A one-dimensional mixture of two Bose gases and one Fermi gas with contact repulsion

Spinless particles fill an infinite line, with ħ = 1, total density 1 and pair potentials λc δ(x − x′). We bound the ground-state energy per particle, E, at λ = 0.05, 0.2, 0.5 and 2.

Species | Density | Mass | c with A | c with B | c with C
A (boson) | 0.1 | 1 | 4 | 1 | 2
B (boson) | 0.1 | 1 | 1 | 2 | 3
C (fermion) | 0.8 | 1 | 2 | 3 | –

Bounds on E and e(γ) are rounded outwards (lower ones down, upper ones up). Gaps come from the printed numbers.

A Lieb–Liniger gas of density n, inverse mass μ and coupling g has the energy density μn³e(γ)/2, with γ = g/(μn). Here e rises from γ at weak coupling to π²/3, and is enclosed from its integral equation, at the unrounded γ. The lowest state of any symmetry is bosonic, so this is a lower bound for any set of species that share μ and g. Split H into such pieces, where the μ's of those that hold a species add to at most its 1/mass, and the g's of those that hold a pair to at most its λc. The pieces' energies add to a lower bound. Like fermions never meet, so their coupling counts as ∞.

λ | Piece | n | μ | g | γ | e(γ) ≥ | Energy
0.05 | ABC | 1 | 0.0048 | 0.05 | 10.4 | 2.3393 | 0.00561
0.05 | AC | 0.9 | 0.0025 | 0.05 | 22.2 | 2.7730 | 0.00253
0.05 | BC | 0.9 | 0.0025 | 0.05 | 22.2 | 2.7730 | 0.00253
0.05 | A | 0.1 | 0.9927 | 0.1 | 1.01 | 0.64273 | 0.00032
0.05 | C | 0.8 | 0.9902 | ∞ | ∞ | 3.2898 | 0.83394
So E ≥ 0.8449. Unused coupling: BC 0.05.
0.2 | ABC | 1 | 0.019 | 0.2 | 10.5 | 2.346 | 0.0223
0.2 | AC | 0.9 | 0.0099 | 0.2 | 22.4 | 2.777 | 0.0100
0.2 | BC | 0.9 | 0.0099 | 0.2 | 22.4 | 2.777 | 0.0100
0.2 | A | 0.1 | 0.9711 | 0.4 | 4.12 | 1.608 | 0.0008
0.2 | C | 0.8 | 0.9612 | ∞ | ∞ | 3.289 | 0.8093
So E ≥ 0.852. Unused coupling: BC 0.2.
0.5 | ABC | 1 | 0.048 | 0.5 | 10.4 | 2.339 | 0.0561
0.5 | AC | 0.9 | 0.025 | 0.5 | 22.2 | 2.773 | 0.0253
0.5 | BC | 0.9 | 0.025 | 0.5 | 22.2 | 2.773 | 0.0253
0.5 | A | 0.1 | 0.927 | 1 | 10.8 | 2.363 | 0.0011
0.5 | C | 0.8 | 0.902 | ∞ | ∞ | 3.289 | 0.7595
So E ≥ 0.867. Unused coupling: BC 0.5.
2 | ABC | 1 | 0.18 | 2 | 11.1 | 2.383 | 0.214
2 | AC | 0.9 | 0.099 | 2 | 22.4 | 2.777 | 0.100
2 | BC | 0.9 | 0.099 | 2 | 22.4 | 2.777 | 0.100
2 | A | 0.1 | 0.721 | 4 | 55.5 | 3.065 | 0.001
2 | C | 0.8 | 0.622 | ∞ | ∞ | 3.289 | 0.524
So E ≥ 0.93. Unused coupling: BC 2.

From above, a group of species shares one Lieb–Liniger wavefunction, with μ averaged over its particles and g over its pairs. Groups that overlap are independent, and add the mean field λc n n′ for each two of their species. Separate domains divide the line; n is then the density inside one, and its energy is weighted by its share.

λ | Group | Domain (share) | n | μ | g | γ | e(γ) ≤ | Energy
0.05 | A | 1 (1) | 0.1 | 1 | 0.2 | 2.00 | 1.051 | 0.00053
0.05 | B | 1 (1) | 0.1 | 1 | 0.1 | 1.00 | 0.6393 | 0.00032
0.05 | C | 1 (1) | 0.8 | 1 | ∞ | ∞ | 3.290 | 0.84224
Mean field adds 0.02050, so E ≤ 0.8636.
0.2 | A | 1 (1) | 0.1 | 1 | 0.8 | 8.00 | 2.147 | 0.0011
0.2 | B | 1 (1) | 0.1 | 1 | 0.4 | 4.00 | 1.585 | 0.0008
0.2 | C | 1 (1) | 0.8 | 1 | ∞ | ∞ | 3.290 | 0.8422
Mean field adds 0.0820, so E ≤ 0.927.
0.5 | AB | 1 (1) | 0.2 | 1 | 1 | 5.00 | 1.769 | 0.0071
0.5 | C | 1 (1) | 0.8 | 1 | ∞ | ∞ | 3.290 | 0.8422
Mean field adds 0.2000, so E ≤ 1.050.
2 | A | 1 (0.13) | 10/13 | 1 | 8 | 10.4 | 2.339 | 0.069
2 | B | 1 (0.13) | 10/13 | 1 | 4 | 5.20 | 1.802 | 0.053
2 | C | 2 (0.87) | 80/87 | 1 | ∞ | ∞ | 3.290 | 1.113
Mean field adds 0.154, so E ≤ 1.39.

Method | λ = 0.05 | λ = 0.2 | λ = 0.5 | λ = 2
E ≥, pieces of one species (0.03 s per λ) | 0.8430 | 0.844 | 0.844 | 0.84
E ≥, pieces of up to two species (0.06 s) | 0.8443 | 0.849 | 0.860 | 0.91
E ≥, pieces of up to three species (0.06 s) | 0.8449 | 0.852 | 0.867 | 0.93
E ≤, all independent | 0.8636 | 0.927 | 1.050 | 1.67
E ≤, one group | 1.6450 | 1.645 | 1.645 | 1.65
E ≤, all apart | 0.9833 | 1.110 | 1.237 | 1.46
E ≤, best grouping | 0.8636 | 0.927 | 1.050 | 1.39
best gap/upper bound | 2.2% | 8.1% | 17% | 33%